Ground state of 17 particles with the Riesz repulsion 1/r² in a 2D harmonic trap

17 identical classical particles move in 2 dimensions, each with the energy U = ρ²/2 at distance ρ from the centre. Each of the 136 pairs adds v = 1/r², with r the straight-line distance. Enclose the lowest energy E₀ over all configurations.

Bounds, including the cost of any other n, are rounded outwards (lower ones down, upper ones up). Gaps come from the printed bounds, and shares of the gap are rounded so that they add up.

The tangent in r² at r = 2.42 gives v ≥ 0.3415 − 0.029157r² (rounded outwards). As Σ_pairs r² ≤ 17 Σρ², each particle is left with U − 0.495669ρ² ≥ 0, and E₀ ≥ 46.4. A regular 17-gon at ρ = 2.21 has the distances 0.812, 1.597, 2.327, 2.978, 3.527, 3.957, 4.251, 4.401. Unrounded, they give v = 1.516, 0.3922, 0.1847, 0.1128, 0.08038, 0.06388, 0.05533, 0.05163, with U = 2.44205, so E₀ ≤ 83.3.

The best of 600 numerical descents (2 mirror lines), with its particles grouped by ρ, and with distances and energies from the unrounded positions:
particles | ρ | azimuths φ (°) | nearest r | ΣU | Σv within
1 | 0 | – | 1.236 | 0 | 0
6 | 1.238 | 30 90 150 210 270 330 | 1.22 to 1.23 | 4.597 | 5.711
10 | 2.31 to 2.45 | 0 36 71 109 144 180 216 251 289 324 | 1.22 to 1.39 | 28.434 | 7.250
Pairs between rows add 3.916 (1 with 2), 1.762 (1 with 3), 14.392 (2 with 3). The total, verified and rounded up, gives E₀ ≤ 66.062.

Let K(x, x′) = Σ_m K_m(ρ, ρ′) cos m(φ − φ′). If each K_m is a positive semidefinite form in a few functions of ρ, then Σ_ij K, with i = j included, is a sum of squares. Subtracting it and sharing the one-body terms among the pairs gives E₀ ≥ 136 min [v − 2K(x, x′) + W(x) + W(x′)] with W = [U − K(x, x)]/16. With functions adapted to the trial configuration above, a semidefinite program picks K at sampled positions, and the minimum is then bounded rigorously on small cells, and far out by the growth of U. Its dual, the relaxed optimum, is a pair distribution that no configuration need have. The table gives its (uncertified) particle count and mean ρ in zones cut midway between the rows above. Gaps are relative to 17a|v′(a)| = 22.5, with a = 1.23 the median nearest distance.
functions for m = 0, 1, … | relaxed optimum | lower bound | gap | seconds
3 2 1 1 | 0.24 at 0.22, 11.12 at 1.36, 5.64 at 2.34 | 57.26 | 39% | 5.4
4 2 2 2 1 1 | 1.68 at 0.49, 3.13 at 0.95, 12.19 at 2.13 | 61.22 | 22% | 4.4
5 4 3 3 2 2 1 1 1 1 | 0.39 at 0.13, 5.1 at 1.02, 11.51 at 2.25 | 65.202 | 3.8% | 6.3
7 5 5 4 4 4 3 3 2 2 2 1 1 1 | 1 at 0.03, 5.8 at 1.23, 10.2 at 2.36 | 65.969 | 0.41% | 7.9
9 8 7 7 6 6 5 5 4 4 4 3 3 2 2 2 1 1 1 | 1 at 0.01, 5.75 at 1.22, 10.25 at 2.36 | 66.006 | 0.25% | 16

A harmonic costs nothing on a thin ring where its own sum vanishes. On the trial's largest row, the unrounded angles give Σ_ij cos m(φ − φ′) = 0, 0.002, 0, 0.09, 0, 0.19, 0, 0.02, 0, 98.84, 0, 0.11, 0, 1.08 for m = 1 to 14. Of the best kernel's gap of 0.056 (with shares from unrounded values), 25% is the trial's Σ_ij K, led by m = 4 (8%), m = 6 (7%) and m = 0 (5%). Passing from sampled positions to whole cells loses 33%, and the rest is pairs above the minimum.

The number n of particles with ρ < 1.75 is 7 in the trial and 6.75 in the best kernel's relaxed optimum. Once n is fixed, pairs with two, one or no particles there can have separate minima. For n = 7 a new kernel gives 21 × 0.491868 + 70 × 0.486015 + 45 × 0.481383 ≥ 66.012. One more kernel is made for n = 0 to 6 together and one for n = 8 to 17 together (48 s in all), and each n takes the best bound from any kernel, the earlier ones included:
n | E, at least
0 to 4 | 66.330
5 | 66.207
6 | 66.077
7 | 66.012
8 | 66.140
9 | 66.287
10 to 17 | 66.432
Every ground state thus has n = 7, and any other n costs at least 0.015 more. In all, 66.012 ≤ E₀ ≤ 66.062, a gap of 0.22% against the tangent's 87%.